Bounds on ground-state correlations in the infinite-U Hubbard model on the honeycomb lattice at n = 3/4

Spin-½ electrons move on an infinite two-dimensional lattice with sites A and B in each cell, and the operators c are projected so that no site is doubly occupied. Each cell's bonds, with the far end's cell offset in brackets, are A–B, B–A(1,0), B–A(0,1). Each site has three bonds.

  H = −Σ_bonds t T_ij,

with T_ij = Σ_σ (c†_iσ c_jσ + h.c.) and n_i = n_i↑ + n_i↓. Here t = 1. There are n = 3/4 electrons per site, or 3/2 per cell, and e is the ground-state energy per site. What can be proved about ⟨S(A00)·S(B00)⟩ and ⟨T(A00,B00)⟩, with S_i the spin at i, and about other local means, in any ground state averaged over the translations and point symmetries of H? Sites are named by position, so B10 is site B of cell (1,0).

Bounds and proved ranges are rounded outwards (lower ends down, upper ends up), and a tiny safety margin can shift even round values. Percentages and ratios come from the printed numbers.

Averaging also over spin rotations changes none of the means bounded here. The state's expectation values (moments) have the given density, and obey four more kinds of constraint. Minimizing and maximizing a mean over all symmetric moments that do so is a semidefinite program, whose dual certifies the range.

Positivity: ⟨O†O⟩ ≥ 0 for every O on one bond, and for all linear combinations of the following. Operators are taken from windows: those of radius 0 to 6, counted in bonds, around the site A00 hold 1, 4, 10, 19, 31, 46 and 64 sites. The largest supplies c_i. That of radius 3 supplies S_i; n_i; c†_i c_j; c_i c_j; ñ_i c_j; S_i c_j; S_i S_j. Here a pair i, j is a bond; ñ_i = n_i − 2/3. Adjoints and all spin components are included. Positivity is also imposed for all O on the sites A01 B01 A10 B10 A11. These involve 748 moments and give e ≥ −0.6427.

Energy: a ground state lies below every trial state. Uncorrelated sites, filled at random, have energy 0. A Fermi sea with one fixed spin direction on each site (a net spin of 0.38 per site) gives e ≤ −0.5465. Separate strips holding 11/12 of the bonds, in matrix-product states of bond dimension 120, give e ≤ −0.5430. So the moments' energy is held below −0.5465.

Stationarity: ⟨[H, O]⟩ = 0 for every number-conserving O. A search among O of low degree gave four independent equations with no new moments.

Stability: the state is a ground state of H − μN for some chemical potential μ, so ⟨O†[H − μN, O]⟩ ≥ 0. This is imposed for linear combinations of one-site operators from the window of radius 3. Since μ is unknown, they have to conserve N. For Hermitian O it is the sum rule ⟨[O, [H, O]]⟩ ≥ 0:
  O = n(A00) gives 3⟨T(A00,B00)⟩ ≥ 0.

The table has the proved ranges as constraints are added, and then as some are weakened again.
constraints | ⟨S(A00)·S(B00)⟩ | ⟨T(A00,B00)⟩ | seconds
single bonds and energy | −0.426 to 0.142 | 0.364 to 0.501 | <0.1
positivity and energy | −0.235 to 0.141 | 0.364 to 0.429 | 12
+ stationarity | −0.235 to 0.141 | 0.364 to 0.429 | 11
+ stability | −0.235 to 0.141 | 0.364 to 0.429 | 11
no energy ceiling | −0.296 to 0.188 | −0.001 to 0.429 | 9
no energy ceiling and no stability | −0.296 to 0.188 | −0.429 to 0.429 | 10
For ⟨S(A00)·S(B00)⟩, stationarity leaves the range as it is. With no ceiling it is 1.3 times as wide. For ⟨T(A00,B00)⟩, stationarity leaves the range as it is. With no ceiling it is 6.6 times as wide, and there stability cuts 50% of the range.

With all constraints, the proved ranges are these, beside uncertified values.
mean | bonds apart | proved range | best trial state
⟨T(A00,B00)⟩ | 1 | 0.364 to 0.429 | 0.364
⟨T(A00,A01)⟩ | 2 | −0.245 to 0.174 | −0.165
⟨S(A00)·S(B00)⟩ | 1 | −0.235 to 0.141 | 0.132
⟨S(A00)·S(A01)⟩ | 2 | −0.214 to 0.152 | 0.139
⟨n(A00) n(B00)⟩ | 1 | 0.499 to 0.568 | 0.529
⟨n(A00) n(A01)⟩ | 2 | 0.519 to 0.612 | 0.556

The sign of the spin correlation is left open for ⟨S(A00)·S(B00)⟩ and ⟨S(A00)·S(A01)⟩. The energy itself is known to 18% of the 0.5465 gained over the uncorrelated sites: −0.6427 ≤ e ≤ −0.5465.